Testing seven moments of four fermion modes

The c are fermion operators, and n = c†c. Does any state have these means?
  (a) ⟨n₁⟩ = 0.1, ⟨n₃⟩ = 0.9, ⟨n₄⟩ = 0.85, ⟨n₁n₄⟩ = 0, ⟨n₂n₄⟩ = 0.05, ⟨n₃c†₁c₄⟩ = −0.2, ⟨n₃c†₂c₄⟩ = −0.2
  (b) ⟨n₁⟩ = 0.2, ⟨n₃⟩ = 0.8, ⟨n₄⟩ = 0.1, ⟨n₁n₄⟩ = 0, ⟨n₂n₄⟩ = 0.05, ⟨n₃c†₁c₄⟩ = −0.35, ⟨n₃c†₂c₄⟩ = −0.2
  (c) ⟨n₁⟩ = 0.36, ⟨n₃⟩ = 0.98, ⟨n₄⟩ = 0.2, ⟨n₁n₄⟩ = 0.16, ⟨n₂n₄⟩ = 0.1, ⟨n₃c†₁c₄⟩ = 0.34, ⟨n₃c†₂c₄⟩ = −0.3
  (d) ⟨n₁⟩ = 0.5, ⟨n₃⟩ = 0.5, ⟨n₄⟩ = 0.5, ⟨n₁n₄⟩ = 0, ⟨n₂n₄⟩ = 0.4, ⟨n₃c†₁c₄⟩ = −0.2, ⟨n₃c†₂c₄⟩ = 0

(a) For A = x₁·c†₂c₄ + x₂·n₃ + x₃·c†₄c₁ with real x, every state has ⟨A†A⟩ = xᵀMx ≥ 0 (the G condition). Here Mᵢⱼ is the real part of ⟨Oᵢ†Oⱼ⟩, for the operators O in A. The given means are real, so the adjoint of each operator has the same mean:
  M₁₁ = ⟨n₄⟩ − ⟨n₂n₄⟩; M₁₂ = ⟨n₃c†₂c₄⟩; M₁₃ = 0
  M₂₂ = ⟨n₃⟩; M₂₃ = ⟨n₃c†₁c₄⟩
  M₃₃ = ⟨n₁⟩ − ⟨n₁n₄⟩
With the given numbers, M = [[0.8, −0.2, 0], [−0.2, 0.9, −0.2], [0, −0.2, 0.1]]. No principal 2 × 2 minor is negative. Completing squares,
  10xᵀMx = (−2x₂ + x₃)² + (1/2)(4x₁ − x₂)² + (9/2)x₂².

No square has a negative coefficient, which proves nothing by itself. But the means are those of |1100⟩ + |1010⟩ + |0110⟩ + |0101⟩ + 4|0011⟩ (created in the order of the modes), of squared norm 20.

(b) With the given numbers, M = [[0.05, −0.2, 0], [−0.2, 0.8, −0.35], [0, −0.35, 0.2]]. Completing squares,
  20xᵀMx = (x₁ − 4x₂)² + (1/4)(−7x₂ + 4x₃)² − (49/4)x₂².

The squared forms are independent, so a negative coefficient makes xᵀMx negative for some x, and no state has these means. For example, A = n₃ + c†₂c₄ + c†₄c₁ demands ⟨n₁⟩ + ⟨n₃⟩ + ⟨n₄⟩ − ⟨n₁n₄⟩ − ⟨n₂n₄⟩ + 2⟨n₃c†₁c₄⟩ + 2⟨n₃c†₂c₄⟩ ≥ 0, but 0.2 + 0.8 + 0.1 − 0.05 + 2·(−0.35) + 2·(−0.2) = −0.05.

(c) With the given numbers, M = [[0.1, −0.3, 0], [−0.3, 0.98, 0.34], [0, 0.34, 0.2]]. Completing squares,
  50xᵀMx = 5(x₁ − 3x₂)² + (1/4)(4x₂ + 17x₃)² − (249/4)x₃².

No state has these means: A = n₃ + 2c†₂c₄ − c†₄c₁ demands ⟨n₁⟩ + ⟨n₃⟩ + 4⟨n₄⟩ − ⟨n₁n₄⟩ − 4⟨n₂n₄⟩ − 2⟨n₃c†₁c₄⟩ + 4⟨n₃c†₂c₄⟩ ≥ 0, but 0.36 + 0.98 + 4·0.2 − 0.16 − 4·0.1 − 2·0.34 + 4·(−0.3) = −0.3.

(d) With the given numbers, M = [[0.1, 0, 0], [0, 0.5, −0.2], [0, −0.2, 0.5]]. Completing squares,
  10xᵀMx = x₁² + (1/5)(5x₂ − 2x₃)² + (21/5)x₃².

The means pass, and are those of |1100⟩ + 2|1010⟩ + 2|0101⟩ + |0011⟩, of squared norm 10.